The spinless Salpeter equation for a particle of mass 1 in the Tietz potential

In the continuum in three dimensions (ħ = c = 1), H = √(p² + 1) + V(r), with V = −0.35/(r(1 + 0.02r)²). Bound the lowest level E for ℓ = 0 and 1. Gaps are relative to the binding energy below 1.

Bounds are rounded outwards (lower ones down, upper ones up). Gaps and other percentages come from the printed numbers.

Two local substitutes for the root give lower bounds. One is Herbst's inequality, which in the sector ℓ is |p| ≥ C/r with C = 2Γ(ℓ/2 + 1)²/Γ(ℓ/2 + ½)². It's applied after √(p² + 1) ≥ s|p| + √(1 − s²) for any s in [0, 1]. The other uses that the square root is operator monotone: for any φ(r), 1 + p² ≥ M = 1 + φ′ + (2ℓ + 2)φ/r − φ², so H ≥ V + √M if M ≥ 0. From above, the root lies below each tangent (1 + p² + μ²)/(2μ), which gives a Schrödinger operator, and Ritz's method can take it exactly in momentum space. All bounds are proved in interval arithmetic. Brackets show the gap to the best bound on the other side.

For ℓ = 0, where the binding energy is about 0.0575 (uncertified):
- With C = 2/π and s = 0.55, V + 0.55C/r ≥ 0, with its minimum at r → ∞, and the mass adds about 0.83516, so E ≥ 0.835 (187%).
- φ = 0.241/r + 0.36r/√(0.25 + r²) gives M = 0.182919/r² + 1 + 0.90648/√(0.25 + r²) − 0.1296r²/(0.25 + r²) − 0.36r²/(0.25 + r²)^(3/2) and E ≥ 0.9329 (17%), tightest at r ≈ 2.1 and ∞.
- φ = 0.151/r + 0.354r/√(0.25 + r²) + 0.068r/(0.01 + r²) gives M = 0.128199/r² + 1 + 0.955092/√(0.25 + r²) + 0.183464/(0.01 + r²) − 0.125316r²/(0.25 + r²) − 0.048144r²/((0.01 + r²)√(0.25 + r²)) − 0.354r²/(0.25 + r²)^(3/2) − 0.140624r²/(0.01 + r²)² and E ≥ 0.9350 (13%), tightest at r ≈ 0.27, 1.9 and ∞.
- φ = 0.15/r + 0.33r/√(0.25 + r²) + 0.079r/(0.01 + r²) + 0.296r/(25 + r²) gives E ≥ 0.9370 (10%), tightest at r ≈ 0.32, 1.7 and 4.3.
- The best φ solves a Klein–Gordon problem: a validated node count shows 1 + p² ≥ max(0.9385 − V, 0)², so E ≥ 0.9385 (7.4%).
- The nonrelativistic tangent μ = 1 adds 1 to the level of p²/2 + V, at most −0.04882, so E ≤ 0.9512 (22%).
- The tangent μ = 1.066 adds about 1.00204 to the level of p²/2.132 + V, at most −0.05278, so E ≤ 0.9493 (19%).
- The radial function e^(−0.42r) has ⟨V⟩ ≈ −0.13433 and ⟨p²⟩ = 0.1764, so Jensen's inequality would put its kinetic term below 1.08462. Its momentum density, ∝ p²/(p² + 0.1764)⁴, gives about 1.07907, so E ≤ 0.9448 (11%).
- Polynomials of 4, 6 and 8 terms times e^(−0.8r) give E ≤ 0.94373, 0.94289 and 0.94274 (1.0 s).
So 0.9385 ≤ E ≤ 0.94274, a gap of 7.4%. The last Ritz step gained 3.5% of that.

For ℓ = 1, where the binding energy is about 0.00584 (uncertified):
- With C = π/2 and s = 0.23, V + 0.23C/r ≥ 0, with its minimum at r → ∞, and the mass adds about 0.973191, so E ≥ 0.9731 (361%).
- φ = 1.5/r gives M = 2.25/r² + 1 and E ≥ 0.9841 (172%), tightest at r ≈ 6.5.
- φ = 0.042/r + 10/(50 + r) gives M = 0.124236/r² + 1 + 39.16/(r(50 + r)) − 110/(50 + r)² and E ≥ 0.99339 (13%), tightest at r ≈ 12.
- φ = 0.045/r + 3.93/(50 + r) + 0.09554 gives M = 0.132975/r² + 0.3735614/r + 0.9908721084 + 15.3663/(r(50 + r)) − 0.7509444/(50 + r) − 19.3749/(50 + r)² and E ≥ 0.994154 (0.19%), tightest at r ≈ 18.
- The best φ gives E ≥ 0.9941609 (0.068%).
- The nonrelativistic tangent μ = 1 adds 1 to the level of p²/2 + V, at most −0.00564519, so E ≤ 0.9943549 (3.3%).
- The tangent μ = 1.012 adds about 1.00007115 to the level of p²/2.024 + V, at most −0.00579025, so E ≤ 0.9942809 (2.1%).
- The radial function r e^(−0.16r) has ⟨V⟩ ≈ −0.01841692 and ⟨p²⟩ = 0.0256, so Jensen's inequality would put its kinetic term below 1.01271912. Its momentum density, ∝ p⁴/(p² + 0.0256)⁶, gives about 1.01262274, so E ≤ 0.9942059 (0.77%).
- Polynomials of 4, 6 and 8 terms times r e^(−0.25r) give E ≤ 0.9941909, 0.9941661 and 0.9941649 (1.1 s).
So 0.9941609 ≤ E ≤ 0.9941649, a gap of 0.068%. The last Ritz step gained 30% of that.

The step from ℓ = 0 to ℓ = 1 is therefore between 0.0514 and 0.0557.